H at 15 bohr from a hard wall, m = 2: a two-sided bound from Temple's inequality, and the terms that raise the lower bound

An electron moves at distance r from a nucleus of charge 1 fixed at the origin. A hard wall confines it to z ≥ −15. E is the lowest level with angular momentum 2 about the z axis. In atomic units
  H = −∇²/2 + V, with V = −1/r.
The task is to bound E from both sides, without a basis set. Proved bounds are rounded outwards at each step, starting from unrounded values. The window and the final percentages come from the printed energies, and a number after “at most” is rounded up.

The configurations are |z| ≤ r with z ≥ −15. The lowest state is unique and has no nodes beyond those that its symmetry forces, so it is χ times a function of r and z, where χ = (x + iy)². As ∇²χ = 0, ∇²(χf) = χΔf, where Δf = ∇²f + 2∇χ·∇f/χ. Then
  |∇r|² = 1, |∇z|² = 1, ∇r·∇z = z/r, Δr = 6/r, Δz = 0.

Let E₁ be the next level among states of this form, or the start of their continuum if there is none. On these states (H − E)(H − E₁) ≥ 0, as no level lies between. For a trial state with mean ⟨H⟩ < E₁ and variance σ² = ⟨H²⟩ − ⟨H⟩², that gives
  ⟨H⟩ − σ²/(E₁ − ⟨H⟩) ≤ E ≤ ⟨H⟩ (Temple's inequality).
E₁ may be replaced by a proved lower bound that is still above ⟨H⟩, but not by a variational estimate, which is too high. So first bound E₁ from below.

Leaving out the wall can only lower each level. What is left is K = −∇²/2 − 1/r. This is hydrogen-like, with levels −1/(2n²), and among all states with this angular momentum about the axis there is one with n = 3 below those with n = 4. This proves E₁ ≥ −0.03125.

So use E₁ ≥ −0.03125. Now take ψ = χwP exp(−S), where w = 15 + z vanishes on the wall. For any function g,
  H(χg exp(−S)) = χ(Wg + ∇S·∇g − Δg/2) exp(−S), with W = V + ΔS/2 − |∇S|²/2.
The variance is the mean square of Hψ/ψ − ⟨H⟩, the deviation of the local energy. Each round shows how much of it lies in a few regions, but chooses its term by scanning a fixed list of 16 terms for P and 1 for S. A constant in a denominator is tried at two values, and the better is used. Terms are ranked by the lower bound that they give. The best term, one of the next four, the one with the lowest ⟨H⟩ and a few drawn at random are shortlisted and optimized more thoroughly, and the best of them is kept. A large variational calculation, which is no part of the proof, is done first to set the regions and the constants, to measure gains and to judge when to stop.
The tables below are only computed. Those of the shortlists use unrounded values, and leave out near-ties with the best. For each state that is kept, P is optimized again after S is rounded, and ⟨H⟩ and σ² are enclosed by quadrature with rigorous error bounds.

Start with S = 0.31r and P = 1.
Then ⟨H⟩ ≈ −0.053100 and σ² ≤ 6.51×10⁻⁵. Temple's correction is at most 6.51×10⁻⁵/0.0218 ≤ 0.00299, which proves −0.05610 ≤ E ≤ −0.05310.

Round 1. Of four regions, which may overlap, those with the most variance are:
  region | probability | share of σ² | mean deviation there
  r < 5.5 | 5% | 15% | −0.010
  z < −5.4 | 2% | 23% | −0.022
  z > 6 | 20% | 20% | 0.0079
With all the parameters optimized again for each shortlisted term:
  term | its coefficient | ⟨H⟩ | σ² | lower bound
  r²z in P | 0.00010 | −0.0516417 | 8.73×10⁻⁵ | −0.055922
  1/(50 + r²) in P | 87 | −0.0502442 | 1.04×10⁻⁴ | −0.055722
  z in S | 0.056 | −0.0552155 | 1.18×10⁻⁵ | −0.055706
  r³ in P | 0.00018 | −0.0495155 | 1.11×10⁻⁴ | −0.055613
  z²/r in P | no gain (meaning under about 1% of what is left to gain)
Keep r³ in P, although z in S gives a lower ⟨H⟩. Rounded, S = 0.32r and P = 1 + 0.0002r³.
Then ⟨H⟩ ≈ −0.049327 and σ² ≤ 1.14×10⁻⁴. Temple's correction is at most 1.14×10⁻⁴/0.0180 ≤ 0.00634, which proves −0.05567 ≤ E ≤ −0.04932.

Round 2. Of four regions, which may overlap, those with the most variance are:
  region | probability | share of σ² | mean deviation there
  r > 16 | 38% | 42% | 0.010
  z < −5.4 | 3% | 11% | −0.016
  z > 6 | 32% | 32% | 0.009
With all the parameters optimized again for each shortlisted term:
  term | its coefficient | ⟨H⟩ | σ² | lower bound
  rz in P | 0.00044 | −0.0492640 | 1.14×10⁻⁴ | −0.055610
  1/(5 + r + z) in P | 2.2 | −0.0508628 | 9.19×10⁻⁵ | −0.055548
  z in P | −0.011 | −0.0506521 | 9.60×10⁻⁵ | −0.055601
  z in S | 0.0093 | −0.0502001 | 1.02×10⁻⁴ | −0.055597
  z/(5 + r) in P | −0.20 | −0.0512716 | 8.60×10⁻⁵ | −0.055565
Keep 1/(5 + r + z) in P, although z/(5 + r) in P gives a lower ⟨H⟩. Rounded, S = 0.3r and P = 1 + 0.0001r³ + 2/(5 + r + z).
Then ⟨H⟩ ≈ −0.050727 and σ² ≤ 9.40×10⁻⁵. Temple's correction is at most 9.40×10⁻⁵/0.0194 ≤ 0.00485, which proves −0.05558 ≤ E ≤ −0.05072.
In one more round, the best term closes less than a fifth of the gap from the last table's best bound to the large calculation's E, so stop here.

The best of these bounds are −0.05558 ≤ E ≤ −0.05310. The window is 0.0025 wide, at most 4.7% of the binding energy below the continuum for this symmetry at 0. The large variational calculation gives E ≈ −0.05542 and E₁ ≤ −0.0308 (computed). So 6% of the window lies below E, and a better bound on E₁ could cut Temple's correction by at most 3%.